Cutting an acyclic C₁₄H₁₆ hydrocarbon into fragments: lower bounds in the extended Hubbard model

The molecule is C₁₄H₁₆, with the SMILES C=CC=CC=CC=CC(=C)C=CC=C. Its 14 carbons, numbered in that order, have one π orbital each, and the 13 bonds are 1–2–…–10, 11–12–13–14 and 9–11. The Hamiltonian is H = −t Σ hᵢⱼ + U Σ nᵢ↑nᵢ↓ + V Σ (nᵢ − 1)(nⱼ − 1), where hᵢⱼ = Σσ (c†ᵢσ cⱼσ + h.c.) hops along a bond. Here t = 1, U = 4 and V = 1.5 on the bonds, so energies are in units of t.

We bound E₀, the lowest energy of this finite lattice model with 14 π electrons, using interacting pieces of at most five atoms.

Bounds are rounded outwards (lower ones down, upper ones up, after a tiny safety margin that can shift even round values). Gaps and percentages come from the printed numbers.

From above, the best determinant found, which breaks spin symmetry with |n↑ − n↓| up to 0.79, gives −8.479 and a matrix-product state of bond dimension 200 gives E₀ ≤ −9.873, with a hopping energy of −14.8. For a lower bound, put xᵢ = nᵢ − 1 and qᵢ = xᵢ²/2. Since Σxᵢ = 0, the on-site terms equal 4Σqᵢ. If H is cut into pieces, E₀ is at least the sum of their lowest eigenvalues, each taken over all electron numbers N and spins S (Anderson's bound).

Start with the bonds. Each term is shared equally among those of the 13 pieces that contain it. Like pieces share a row.

piece | how many | N, S | energy ≥
−h₁₂ + 4q₁ + 2q₂ + (3/2)x₁x₂ | 2 | 2, 0 | −1.3861
−h₂₃ + 2(q₂ + q₃) + (3/2)x₂x₃ | 8 | 2, 0 | −1.7656
−h₈₉ + 2q₈ + (4/3)q₉ + (3/2)x₈x₉ | 2 | 2, 0 | −1.9185
−h₉,₁₀ + (4/3)q₉ + 4q₁₀ + (3/2)x₉x₁₀ | 1 | 2, 0 | −1.5001

So E₀ ≥ −2×1.3861 − 8×1.7656 − 2×1.9185 − 1.5001 = −22.2341. The pieces' ground states disagree: ⟨q₉⟩ is 0.180 in {9, 10} but 0.240 in {9, 11} (the trial state has 0.167). Moving a little of a term to the piece where it contributes the higher energy raises the sum.

The next table tunes the shares, then adds a free-electron piece that spans the whole graph (its minimum is −Σ|one-electron levels|), and then lets overlapping pieces trade terms Sᵢ·Sⱼ, xᵢxⱼ and longer hops that cancel in the sum. A piece that lies inside a larger one is dropped.

pieces | how many | atoms in each | equal | tuned | free piece | trades | gap/hopping energy | seconds
bonds | 13 | 2 | −22.24 | −22.10 | −15.51 | −15.51 | 38% | 3.1
stars (an atom and its neighbours) | 11 | 3–4 | −13.20 | −11.32 | −11.32 | −11.30 | 9.6% | 3.5
connected triples | 13 | 3 | −13.67 | −11.88 | −11.72 | −11.69 | 12% | 3.6
connected sets of four | 13 | 4 | −13.67 | −11.04 | −11.04 | −10.58 | 4.8% | 10
bonds with all their neighbours | 10 | 4–5 | −13.19 | −10.95 | −10.95 | −10.50 | 4.2% | 8.6

For the bonds with all their neighbours, the three steps remove 68%, 0% and 14% of the equal shares' gap.

Here is a whole certificate on the bonds with all their neighbours, with the shares from the column “tuned” rounded. One piece is left with no terms. A piece's slack is its mean in the trial state less its bound.

piece | copies | N, S | energy ≥ | slack
−(h₁₂ + h₂₃) − 0.3h₃₄ + 4(q₁ + q₂) + 2.95q₃ − 0.45q₄ + 1.5(x₁x₂ + x₂x₃) + 0.55x₃x₄ | 1 | 3, 1/2 or 5, 1/2 | −2.001 | 0.107
−0.7h₃₄ − 0.75h₄₅ − 0.15h₅₆ + 1.05q₃ + 4.1q₄ + 1.9q₅ − 0.25q₆ + 0.95x₃x₄ + 1.1x₄x₅ + 0.3x₅x₆ | 1 | 4, 0 | −1.380 | 0.208
−0.25(h₄₅ + h₆₇) − 0.55h₅₆ + 0.35q₄ + 2q₅ + 1.95q₆ + 0.1q₇ + 0.4x₄x₅ + 0.8x₅x₆ + 0.35x₆x₇ | 1 | 4, 0 | −0.915 | 0.156
−0.3h₅₆ − 0.55h₆₇ − 0.4h₇₈ + 0.1q₅ + 2.1q₆ + 2.4q₇ + 0.55q₈ + 0.4x₅x₆ + 0.95x₆x₇ + 0.5x₇x₈ | 1 | 4, 0 | −1.115 | 0.163
−0.2h₆₇ − 0.3h₇₈ − 0.05h₈₉ + 0.2q₆ + 1.1q₇ + 0.85q₈ + 0.2(x₆x₇ + x₈x₉) + 0.35x₇x₈ | 1 | 4, 0 | −0.495 | 0.074
−0.3h₇₈ − 0.6h₈₉ − 0.5h₉,₁₀ − 0.25h₉,₁₁ + 0.4q₇ + 2.75q₈ + 1.8q₉ + 1.85q₁₀ − 0.05q₁₁ + 0.65x₇x₈ + 0.95x₈x₉ + 0.6x₉x₁₀ + 0.25x₉x₁₁ | 1 | 5, 1/2 | −1.264 | 0.122
−0.35h₈₉ − 0.5(h₉,₁₀ + h₁₁,₁₂) − 0.75h₉,₁₁ − 0.15q₈ + 2.2q₉ + 2.15q₁₀ + 4q₁₁ + 0.6q₁₂ + 0.35x₈x₉ + 0.9x₉x₁₀ + 1.05x₉x₁₁ + x₁₁x₁₂ | 1 | 5, 1/2 | −1.641 | 0.167
−0.15h₁₁,₁₂ − 0.1h₁₂,₁₃ + 0.65q₁₁ + 0.4q₁₂ + 0.1q₁₃ + 0.2(x₉x₁₁ + x₁₁x₁₂) | 1 | 3, 1/2 or 5, 1/2 | −0.239 | 0.053
−0.35h₁₁,₁₂ − 0.9h₁₂,₁₃ − h₁₃,₁₄ − 0.6q₁₁ + 3q₁₂ + 3.9q₁₃ + 4q₁₄ + 0.3x₁₁x₁₂ + 1.5(x₁₂x₁₃ + x₁₃x₁₄) | 1 | 3, 1/2 or 5, 1/2 | −1.957 | 0.082

So E₀ ≥ −2.001 − 1.380 − 0.915 − 1.115 − 0.495 − 1.264 − 1.641 − 0.239 − 1.957 = −11.007. The slacks add up to 1.132, which is this certificate's gap up to rounding, and 18% of that lies in the piece on {3, 4, 5, 6}. The best entry in the table of all the cuts gives −10.50 ≤ E₀ ≤ −9.873.